Casimir bounds for a Heisenberg magnet on a graph of six sites and ten bonds

Site i has spin sᵢ and spin vector Sᵢ (ħ = 1). Enclose the lowest eigenvalue E₀ of
  (a) H = 3S₁·S₂ + S₁·S₃ + 2S₂·S₃ + S₂·S₄ + 2S₃·S₄ + S₃·S₅ + S₃·S₆ + 3S₄·S₅ + 3S₄·S₆ + 3S₅·S₆, with all spins 1/2
  (b) H = S₁·S₂ + S₁·S₃ + 2S₂·S₃ + 2S₂·S₄ + 2S₃·S₄ + 2S₃·S₅ + 2S₃·S₆ + S₄·S₅ + S₄·S₆ + 2S₅·S₆, with all spins 1/2
  (c) H = S₁·S₂ + 2S₁·S₃ + 2S₂·S₃ + 2S₂·S₄ + 2S₃·S₄ + 2S₃·S₅ + 2S₃·S₆ + S₄·S₅ + S₄·S₆ + S₅·S₆, with all spins 1/2

Bounds are rounded outwards (lower ones down, upper ones up). Percentages come from the rounded numbers as printed.

(a) Giving each term its own lowest eigenvalue, E₀ ≥ −15. Larger blocks can do better, and the addition of angular momenta solves some of them.

If the spins of two groups of sites add up to p ≥ q, the scalar product of their spin vectors is at least −q(p + 1). Allowing stars (a site with some of its neighbours), write H as the sum of the left sides in
  S₁·S₂ ≥ −(1/2)·(3/2) = −3/4
  (1/2)S₁·(S₂ + S₃) ≥ −(1/2)·(1/2)·2 = −1/2
  (3/2)S₂·(S₁ + S₃) ≥ −(3/2)·(1/2)·2 = −3/2
  (1/2)S₃·(S₁ + S₂ + S₄ + S₅ + S₆) ≥ −(1/2)·(1/2)·(7/2) = −7/8
  (1/2)S₄·(S₃ + S₅ + S₆) ≥ −(1/2)·(1/2)·(5/2) = −5/8
  S₄·(S₂ + S₃ + S₅ + S₆) ≥ −(1/2)·3 = −3/2
  S₅·(S₄ + S₆) ≥ −(1/2)·2 = −1
  (1/2)S₅·(S₃ + S₄ + S₆) ≥ −5/8
  S₆·(S₄ + S₅) ≥ −1
  (1/2)S₆·(S₃ + S₄ + S₅) ≥ −5/8
The shared terms add up: 1 + 1/2 + 3/2 = 3 for S₁·S₂; 1/2 + 1/2 = 1 for S₁·S₃, S₃·S₅, S₃·S₆; 3/2 + 1/2 = 2 for S₂·S₃; 1/2 + 1/2 + 1 = 2 for S₃·S₄; 1/2 + 1 + 1 + 1/2 = 3 for S₄·S₅, S₄·S₆; 1 + 1/2 + 1 + 1/2 = 3 for S₅·S₆. So E₀ ≥ −9.

Over all pairs of a group with total spin S, Σ Sᵢ·Sⱼ = [S(S+1) − Σ sᵢ(sᵢ+1)]/2. Allowing fully connected groups, write H as the sum of the left sides in
  2S₁·S₂ ≥ −2·(1/2)·(3/2) = −3/2
  S₁·S₂ + S₁·S₃ + S₂·S₃ ≥ (3/4 − 3·(3/4))/2 = −3/4
  S₂·S₃ + S₂·S₄ + S₃·S₄ ≥ −3/4
  S₃·S₄ + S₃·S₅ + S₃·S₆ + S₄·S₅ + S₄·S₆ + S₅·S₆ ≥ (0 − 4·(3/4))/2 = −3/2
  2[S₄·S₅ + S₄·S₆ + S₅·S₆] ≥ 2(3/4 − 3·(3/4))/2 = −3/2
Here 2 + 1 = 3 for S₁·S₂; 1 + 1 = 2 for S₂·S₃, S₃·S₄; 1 + 2 = 3 for S₄·S₅, S₄·S₆, S₅·S₆. So E₀ ≥ −6.

For an upper bound, take the state with
  the singlets S₁·S₂ = S₃·S₄ = S₅·S₆ = −3/4
A bond between separate factors of the state gives ⟨Sᵢᶻ⟩⟨Sⱼᶻ⟩. This gives ⟨H⟩ = 3·(−3/4) + 2·(−3/4) + 3·(−3/4) = −6. The bounds meet, so E₀ = −6.

(b) Term by term, E₀ ≥ −12.

Allowing stars, write H as the sum of the left sides in
  S₂·(S₁ + S₃ + S₄) ≥ −(1/2)·(5/2) = −5/4
  S₃·(S₁ + S₂ + S₄ + S₅ + S₆) ≥ −(1/2)·(7/2) = −7/4
  S₄·(S₂ + S₃ + S₅ + S₆) ≥ −3/2
  S₅·(S₃ + S₆) ≥ −1
  S₆·(S₃ + S₅) ≥ −1
Here 1 + 1 = 2 for S₂·S₃, S₂·S₄, S₃·S₄, S₃·S₅, S₃·S₆, S₅·S₆. So E₀ ≥ −13/2 = −6.5.

Allowing fully connected groups, write H as the sum of the left sides in
  S₂·S₄ ≥ −3/4
  S₁·S₂ + S₁·S₃ + S₂·S₃ ≥ −3/4
  S₂·S₃ + S₂·S₄ + S₃·S₄ ≥ −3/4
  S₃·S₄ + S₃·S₅ + S₃·S₆ + S₄·S₅ + S₄·S₆ + S₅·S₆ ≥ −3/2
  S₃·S₅ + S₃·S₆ + S₅·S₆ ≥ −3/4
Here 1 + 1 = 2 for S₂·S₄, S₂·S₃, S₃·S₄, S₃·S₅, S₃·S₆, S₅·S₆. So E₀ ≥ −9/2 = −4.5. Allowing bipartite blocks (two groups with every bond between them) gains nothing.

For an upper bound, take the state with
  S₁ + S₄ (spin 1) and S₂ + S₃ (spin 1) coupled to spin 0, with scalar product −2
  the singlet S₅·S₆ = −3/4
In a group of sites at its largest spin p, Sᵢ acts as sᵢ/p times the group's spin, and an inner bond gives sᵢsⱼ. This gives ⟨H⟩ = −1/2 − 1/2 + 2·(1/4) + 2·(−1/2) + 2·(−1/2) + 2·(−3/4) = −4.

Hence −4.5 ≤ E₀ ≤ −4, a gap of 13% of the trial energy's depth below the spectrum's mean (at 0). Numerically (uncertified) E₀ ≈ −4.0000, so the lower bound has all of the slack.

(c) Term by term, E₀ ≥ −12.

Allowing stars, write H as the sum of the left sides in
  S₅·S₆ ≥ −3/4
  S₂·(S₁ + S₄) ≥ −1
  2S₃·(S₁ + S₂ + S₄ + S₅ + S₆) ≥ −2·(1/2)·(7/2) = −7/2
  S₄·(S₂ + S₅ + S₆) ≥ −5/4
Here 1 + 1 = 2 for S₂·S₄. So E₀ ≥ −13/2 = −6.5.

Allowing fully connected groups, write H as the sum of the left sides in
  S₂·S₄ ≥ −3/4
  S₃·(S₁ + S₅ + S₆) ≥ −5/4
  S₁·S₂ + S₁·S₃ + S₂·S₃ ≥ −3/4
  S₂·S₃ + S₂·S₄ + S₃·S₄ ≥ −3/4
  S₃·S₄ + S₃·S₅ + S₃·S₆ + S₄·S₅ + S₄·S₆ + S₅·S₆ ≥ −3/2
Here 1 + 1 = 2 for S₂·S₄, S₁·S₃, S₃·S₅, S₃·S₆, S₂·S₃, S₃·S₄. So E₀ ≥ −5. Allowing bipartite blocks gains nothing.

For an upper bound, take a + 3b, where a = (1,2)(3,4)(5,6), b = (1,3)(2,4)(5,6) are products of singlets (↑↓ − ↓↑)/√2. Between two of them, Sᵢ·Sⱼ is −3/4 or 3/4 times the overlap if their bonds link i to j in an odd or even number of steps, and otherwise 0. So
  ⟨a|H|a⟩ = (3/4)(−1 − 2 − 1) = −3
  ⟨a|b⟩ = 1/2, ⟨a|H|b⟩ = (3/8)(−1 − 2 + 2 − 2 − 2 − 1) = −9/4
  ⟨b|H|b⟩ = (3/4)(−2 − 2 − 1) = −15/4
and ⟨H⟩ = [−3 + 6·(−9/4) + 9·(−15/4)]/[1 + 6·(1/2) + 9] = −201/52 ≤ −3.8653.

Hence −5 ≤ E₀ ≤ −3.8653, a gap of 29% of the trial energy's depth below the spectrum's mean (at 0). Numerically E₀ ≈ −3.9476, so the lower bound has 93% of the slack.